Ground-state energy of soft matter in 8 dimensions with the contact repulsion max(0, 1 − r/2.4)³

Identical classical particles lie in 8 dimensions at mean density 1, with the pair energy v(r) = max(0, 1 − r/2.4)³. They may coincide. Bound e₀, the infimum of the energy per particle e over all periodic configurations, with any cell and any number of particles in it.

Bounds are rounded outwards (lower ones down, upper ones up). Unless stated otherwise, gaps come from the printed bounds.

Poisson summation gives, for any smooth and rapidly falling radial h,
e = [ĥ(0) − h(0)]/2 + ½ Σ n (v − h)(r) + ½ Σ m ĥ(k),
where n is the mean number of partners at distance r, m ≥ 0 is the Bragg intensity at |k| > 0 (1 for each reciprocal vector of a lattice), and transforms use exp(−2πik·x). The first term is Cohn and Kumar's bound if h ≤ v and ĥ ≥ 0. Numerically v̂(0) = 27.0766, and v̂ dips to −0.00049 at k = 1.34, so h = v isn't allowed. The E₈ crystal has its first Bragg shell at 1.414, and putting that at the dip would take (1.414/1.34)⁸ = 1.5 particles per site.

The best trial crystal from a wider scan, and four of its rivals, with each pair on a site costing v(0) = 1. Both v and e use the unrounded r, and e covers all shells, with the tail bounded.
crystal | per site | first three r (n) on other sites | v(r) | e, at most
D₈* | 1 | 1.091 (16), 1.542 (368), 1.889 (448) | 0.162, 0.0457, 0.00966 | 13.075
E₈ | 2 | 1.542 (480), 2.181 (4320), 2.671 (13440) | 0.0457, 0.000760, 0 | 13.099
A₈* | 1 | 1.082 (18), 1.431 (72), 1.622 (240) | 0.166, 0.0659, 0.0340 | 13.189
ℤ⁸ | 1 | 1 (16), 1.414 (112), 1.732 (448) | 0.198, 0.0693, 0.0216 | 13.249
ℤ⁸ | 2 | 1.091 (32), 1.542 (224), 1.889 (896) | 0.162, 0.0457, 0.00966 | 13.405

A certificate of degree 3. With x = 0.5πr² and y = πk²/0.5, the transform takes x, x², x³ times e⁻ˣ to 4 − y, 20 − 10y + y², 120 − 90y + 18y² − y³ times 0.5^(−4) e⁻ʸ. So
h = (0.749 − 0.117x + 0.179x² − 0.0208x³) e⁻ˣ has
ĥ = 0.5^(−4) (1.365 + 0.199y − 0.1954y² + 0.0208y³) e⁻ʸ.
Interval arithmetic proves h ≤ v and ĥ ≥ 0. It's nearly tight at r = 0.49 (v = 0.5040, h = 0.5001), r = 2.25 (v = 0.0002441, h = 0.0002387) and k = 0.94 (ĥ = 0.00040). With ĥ(0) = 21.840 it gives e₀ ≥ 10.5.

Higher degrees, verified in the same way, with the best of five widths. Gaps are relative to the correlation energy, 0.463, by which the upper bound undercuts the 13.538 of uncorrelated particles. The shells (uncertified) are the first with a weight over 0.001 in the relaxed optimum, the cheapest n, m ≥ 0 that obey Poisson's formula to that degree. No configuration need have them.
degree | x/πr² | r (n) | k (m) | lower bound | gap | seconds (for that width)
3 | 0.5 | 0.489 (36.9), 2.25 (11256) | 0.945 (244) | 10.67 | 519% | 0.04
7 | 0.5 | 0.613 (0.92), 1.501 (400), 2.2 (5615) | 1.399 (300) | 12.368 | 153% | 0.04
15 | 0.8 | 0.416 (10.4), 1.443 (149), 1.559 (126) | 0.905 (51.5), 1.339 (640) | 12.880 | 42% | 0.09
27 | 1 | 0.426 (11.9), 1.466 (217), 1.557 (28.8) | 0.904 (57.9), 1.339 (680) | 12.898 | 38% | 0.1
41 | 1.5 | 0.425 (11.7), 1.46 (199), 1.558 (49.7) | 0.904 (57.2), 1.339 (675) | 12.899 | 38% | 0.3
So 12.899 ≤ e₀ ≤ 13.075.

The gap, from unrounded values, shell by shell in the best trial state:
shell | n or m | share of gap
r = 1.091 | 16 | 4.0%
r = 1.542 | 368 | under 0.1%
r = 1.889 | 448 | 5.0%
k = 1.297 | 112 | 8.7%
k = 1.834 | 1136 | 4.3%
k = 2.246 | 3136 | 1.8%
Farther shells supply 76.2%.

The last h also proves e₀ ≥ 13.3055ρ − 0.4065 at every density ρ.